A ladder of bounds on the lowest ¹A₁, ³B₂ and ¹B₂ levels of He₃⁴⁺ (isosceles triangle with apex angle 90°, R = 2 bohr)

Two electrons move in the continuum around fixed nuclei: He(1) and He(3) are each a distance R from He(2), at an angle of 90°, where R = 2. In atomic units Ĥ = h₁ + h₂ + 1/r₁₂, with h = −∇²/2 − 2/r_He(1) − 2/r_He(2) − 2/r_He(3). Energies omit the nuclear repulsion, 2·4/2 + 4/2.828 ≈ 5.414. The point group is C2v, with He(1) at (0, 1.41, −0.47), He(2) at (0, 0, 0.94) and He(3) at (0, −1.41, −0.47). In each of the sectors ¹A₁ (totally symmetric), ³B₂ (transforming like y) and ¹B₂, the levels are E₀ ≤ E₁ ≤ …, with each multiplet counted once. Enclose E₀.

Bounds are rounded outwards (lower ones and ρ down, upper ones up). Percentage gaps come from the printed numbers.

The simplest bound unites the centres. With the hydrogen-like g_A = −∇²/2 − 6/r_A, h = (1/3)g_He(1) + (1/3)g_He(2) + (1/3)g_He(3), so dropping the repulsion and filling each g's shells gives at least −36 for singlets (1s²) and −22.5 for triplets (1s 2s). The states of h below −1.43 are counted by the eigenvalues above 1 of its Birman–Schwinger kernel. Expanding that in 1518 Sturmians, with a bound on the rest, shows that eigenvalue number 13 is at most 0.962, so there are only 12: 6×a₁ + 3×b₂ + 2×b₁ + a₂. Gaussian orbitals |i⟩ approximate those, and 3×b₂ + 2×b₁ + 4×a₁ + a₂ more allow for correlation. Bounds on their residuals prove h ≥ Σ eᵢ|i⟩⟨i| − 1.43(1 − P), where P projects on all 22. These are the main ones used below, with their radius about the centre of charge, their mean inverse distance from each kind of centre (which shows where they sit) and their e:

orbital | √⟨r²⟩ | ⟨1/r_He(1)⟩ | ⟨1/r_He(2)⟩ | e
1a₁ | 1.25 | 0.71 | 1.51 | −4.169
1b₂ | 1.63 | 1.21 | 0.53 | −3.677
2a₁ | 1.55 | 0.99 | 1.12 | −3.545
3a₁ | 1.8 | 0.65 | 0.58 | −2.185
2b₂ | 2.0 | 0.55 | 0.68 | −1.994

¹A₁ has 10·11/2 (a₁⊗a₁) + 6·7/2 (b₂⊗b₂) + 4·5/2 (b₁⊗b₁) + 2·3/2 (a₂⊗a₂) = 89 configurations. ³B₂ has 10·6 (a₁⊗b₂) + 4·2 (b₁⊗a₂) = 68 configurations. ¹B₂ has 10·6 (a₁⊗b₂) + 4·2 (b₁⊗a₂) = 68 configurations. Without repulsion a configuration has its bare energy, the sum of its e. A state with an electron outside P is only known to lie above −4.169 − 1.43 = −5.599, a ceiling on every bound from these orbitals. Bazley's projection restores part of the repulsion: by Cauchy–Schwarz, 1/r₁₂ is at least the operator that is (Q r₁₂ Q)⁻¹ on a set Q of configurations and 0 elsewhere, so that replacement lowers every level.

Alone in Q, a configuration is lifted by 1/⟨r₁₂⟩, which is less than its true ⟨1/r₁₂⟩, while the others stay at their bare energies. The lowest few are:

sector | configuration | bare | ⟨r₁₂⟩ | bare + 1/⟨r₁₂⟩ | ⟨1/r₁₂⟩
¹A₁ | (1a₁)² | −4.169 − 4.169 = −8.338 | 1.490 | −7.67 | 0.932
¹A₁ | 1a₁ 2a₁ | −4.169 − 3.545 = −7.714 | 1.536 | −7.06 | 1.01
¹A₁ | (1b₂)² | −3.677 − 3.677 = −7.354 | 1.960 | −6.84 | 0.839
¹A₁ | (2a₁)² | −3.545 − 3.545 = −7.090 | 1.980 | −6.58 | 0.758
³B₂ | 1a₁ 1b₂ | −4.169 − 3.677 = −7.846 | 2.288 | −7.41 | 0.484
³B₂ | 1b₂ 2a₁ | −3.677 − 3.545 = −7.222 | 2.601 | −6.84 | 0.424
³B₂ | 1a₁ 2b₂ | −4.169 − 1.994 = −6.163 | 2.140 | −5.70 | 0.554
³B₂ | 1b₂ 3a₁ | −3.677 − 2.185 = −5.862 | 2.316 | −5.43 | 0.533
¹B₂ | 1a₁ 1b₂ | −4.169 − 3.677 = −7.846 | 1.693 | −7.26 | 0.786
¹B₂ | 1b₂ 2a₁ | −3.677 − 3.545 = −7.222 | 1.465 | −6.54 | 1.03
¹B₂ | 1a₁ 2b₂ | −4.169 − 1.994 = −6.163 | 2.031 | −5.67 | 0.673
¹B₂ | 1b₂ 3a₁ | −3.677 − 2.185 = −5.862 | 2.063 | −5.38 | 0.658

With Q made of all configurations of the lowest orbitals (14 s in all), each sector's first two levels are bounded as follows:

orbitals | size of Q in ¹A₁ | E₀ ≥ | E₁ ≥ | size of Q in ³B₂ | E₀ ≥ | E₁ ≥ | size of Q in ¹B₂ | E₀ ≥ | E₁ ≥
1 | 1 | −7.714 | −7.667 | 0 | −7.846 | −7.222 | 0 | −7.846 | −7.222
2 | 2 | −7.714 | −7.660 | 1 | −7.409 | −7.222 | 1 | −7.256 | −7.222
3 | 4 | −7.652 | −7.031 | 2 | −7.407 | −6.826 | 2 | −7.253 | −6.401
4 | 5 | −7.650 | −7.031 | 2 | −7.407 | −6.826 | 2 | −7.253 | −6.401
6 | 10 | −7.643 | −7.024 | 6 | −7.396 | −6.821 | 6 | −7.247 | −6.383
9 | 20 | −7.634 | −7.016 | 11 | −7.394 | −6.820 | 11 | −7.242 | −6.375
12 | 31 | −7.632 | −7.009 | 20 | −7.390 | −6.813 | 20 | −7.234 | −6.363
17 | 58 | −7.625 | −7.000 | 43 | −7.386 | −6.809 | 43 | −7.228 | −6.330
22 | 89 | −7.615 | −6.986 | 68 | −7.381 | −6.802 | 68 | −7.215 | −6.301

For a normalized ψ of K symmetrized correlated Gaussians, λ = ⟨Ĥ⟩ is an upper bound and r = (Ĥ − λ)ψ is the residual. If λ < ρ ≤ E₁, then (Ĥ − E₀)(Ĥ − ρ) ≥ 0, which gives Temple's E₀ ≥ λ − ‖r‖²/(ρ − λ). Even with half its kinetic energy, h is certified to stay above −6.8. So with T the electrons' kinetic energy and any s > 0, Ĥ + c ≥ (T + s)/2 for c = 13.6 + s/2. Dividing the product by Ĥ + c discounts the residual's short wavelengths, and gives the weighted bound E₀ ≥ λ − μ(ρ + c)/(ρ − λ) for a certified μ ≥ 2⟨r|(T + s)⁻¹|r⟩. Both norms are rounded up far enough to cover the rounding of λ.

¹A₁ has ρ = −6.986, s = 2 and c = 14.6:

K | λ | ‖r‖² | μ | Temple's bound | weighted bound | seconds
4 | −7.450 | 7.02 | 0.229 | −22.6 | −11.208 | 0.3
8 | −7.544 | 5.55 | 0.103 | −17.50 | −8.950 | 0.5
16 | −7.582 | 3.38 | 0.0248 | −13.26 | −7.899 | 0.9
32 | −7.5918 | 1.89 | 0.00430 | −10.72 | −7.6459 | 1.6
64 | −7.59335 | 0.677 | 0.000514 | −8.71 | −7.59980 | 4.1
128 | −7.593529 | 0.287 | 4.96×10⁻⁵ | −8.066 | −7.594151 | 15
256 | −7.5935454 | 0.0962 | 5.88×10⁻⁶ | −7.752 | −7.5936191 | 59

In the last row ρ − λ = 0.6075454, so the weighted bound subtracts 5.88×10⁻⁶·7.614/0.6075454 ≤ 0.0000737.

³B₂ has ρ = −6.802, s = 2 and c = 14.6:

K | λ | ‖r‖² | μ | Temple's bound | weighted bound | seconds
4 | −7.240 | 8.40 | 0.267 | −26.5 | −11.994 | 0.1
8 | −7.348 | 5.60 | 0.0614 | −17.7 | −8.225 | 0.3
16 | −7.369 | 2.76 | 0.0131 | −12.24 | −7.550 | 0.7
32 | −7.3749 | 1.40 | 0.00177 | −9.82 | −7.3990 | 1.5
64 | −7.37560 | 0.560 | 0.000196 | −8.352 | −7.37827 | 4.9
128 | −7.375668 | 0.224 | 2.13×10⁻⁵ | −7.767 | −7.375958 | 19
256 | −7.3756754 | 0.0933 | 3.47×10⁻⁶ | −7.539 | −7.3757226 | 59

In the last row ρ − λ = 0.5736754, so the weighted bound subtracts 3.47×10⁻⁶·7.798/0.5736754 ≤ 0.0000472.

¹B₂ has ρ = −6.301, s = 2 and c = 14.6:

K | λ | ‖r‖² | μ | Temple's bound | weighted bound | seconds
4 | −7.102 | 8.15 | 0.181 | −17.3 | −8.978 | 0.1
8 | −7.174 | 5.37 | 0.0536 | −13.33 | −7.684 | 0.3
16 | −7.193 | 2.86 | 0.0123 | −10.40 | −7.308 | 0.6
32 | −7.1986 | 1.35 | 0.00195 | −8.71 | −7.2167 | 1.4
64 | −7.19930 | 0.556 | 0.000239 | −7.819 | −7.20151 | 5.3
128 | −7.199385 | 0.233 | 2.48×10⁻⁵ | −7.459 | −7.199615 | 19
256 | −7.1993940 | 0.0978 | 3.78×10⁻⁶ | −7.309 | −7.1994290 | 64

In the last row ρ − λ = 0.8983940, so the weighted bound subtracts 3.78×10⁻⁶·8.299/0.8983940 ≤ 0.0000350.

Here are the lower bounds together. In brackets is each one's gap to the best upper bound, relative to the ionization energy (the ion's ground energy, from a separate trial function, less this level's upper bound: −4.168 + 7.593 = 3.425 for ¹A₁, −4.168 + 7.375 = 3.207 for ³B₂, −4.168 + 7.199 = 3.031 for ¹B₂).

method | ¹A₁ | ³B₂ | ¹B₂
united centres | −36 (829%) | −22.5 (472%) | −36 (950%)
bare | −8.338 (22%) | −7.846 (15%) | −7.846 (21%)
Bazley, one configuration | −7.714 (3.5%) | −7.409 (1.0%) | −7.256 (1.9%)
Bazley, 22 orbitals | −7.615 (0.63%) | −7.381 (0.17%) | −7.215 (0.51%)
Temple | −7.752 (4.6%) | −7.539 (5.1%) | −7.309 (3.6%)
weighted | −7.5936191 (0.0022%) | −7.3757226 (0.0015%) | −7.1994290 (0.0012%)
E₀ ∈ | [−7.5936191, −7.5935454] | [−7.3757226, −7.3756754] | [−7.1994290, −7.1993940]

³B₂ − ¹A₁ is in [0.2178228, 0.2179437], and the first row whose bound on ³B₂ proves that order is "Bazley, one configuration". ¹B₂ − ¹A₁ is in [0.3941164, 0.3942251], and the first row whose bound on ¹B₂ proves that order is "Bazley, one configuration". Adding at least 5.414 for the centres puts ¹A₁ above −2.180, at least 1.820 above separated ground-state He⁺ + He⁺ + He²⁺ (−2 − 2 = −4). Adding at least 5.414 for the centres puts ³B₂ above −1.962, at least 2.038 above separated ground-state He⁺ + He⁺ + He²⁺. The lowest triplet is ³B₂, as the same methods give ³A₁ ≥ −7.204, ³B₁ ≥ −5.936 and at least −5.599 in every other sector. The last trial functions have these means, which are not bounds (Σ runs over the electrons, and equivalent centres are averaged):

state | kinetic energy | r₁₂ | 1/r₁₂ | Σ1/r_He(1) | Σ1/r_He(2)
¹A₁ | 3.190 | 2.02 | 0.609 | 1.694 | 2.309
³B₂ | 3.833 | 2.43 | 0.453 | 1.984 | 1.863
¹B₂ | 4.124 | 2.06 | 0.563 | 1.764 | 2.416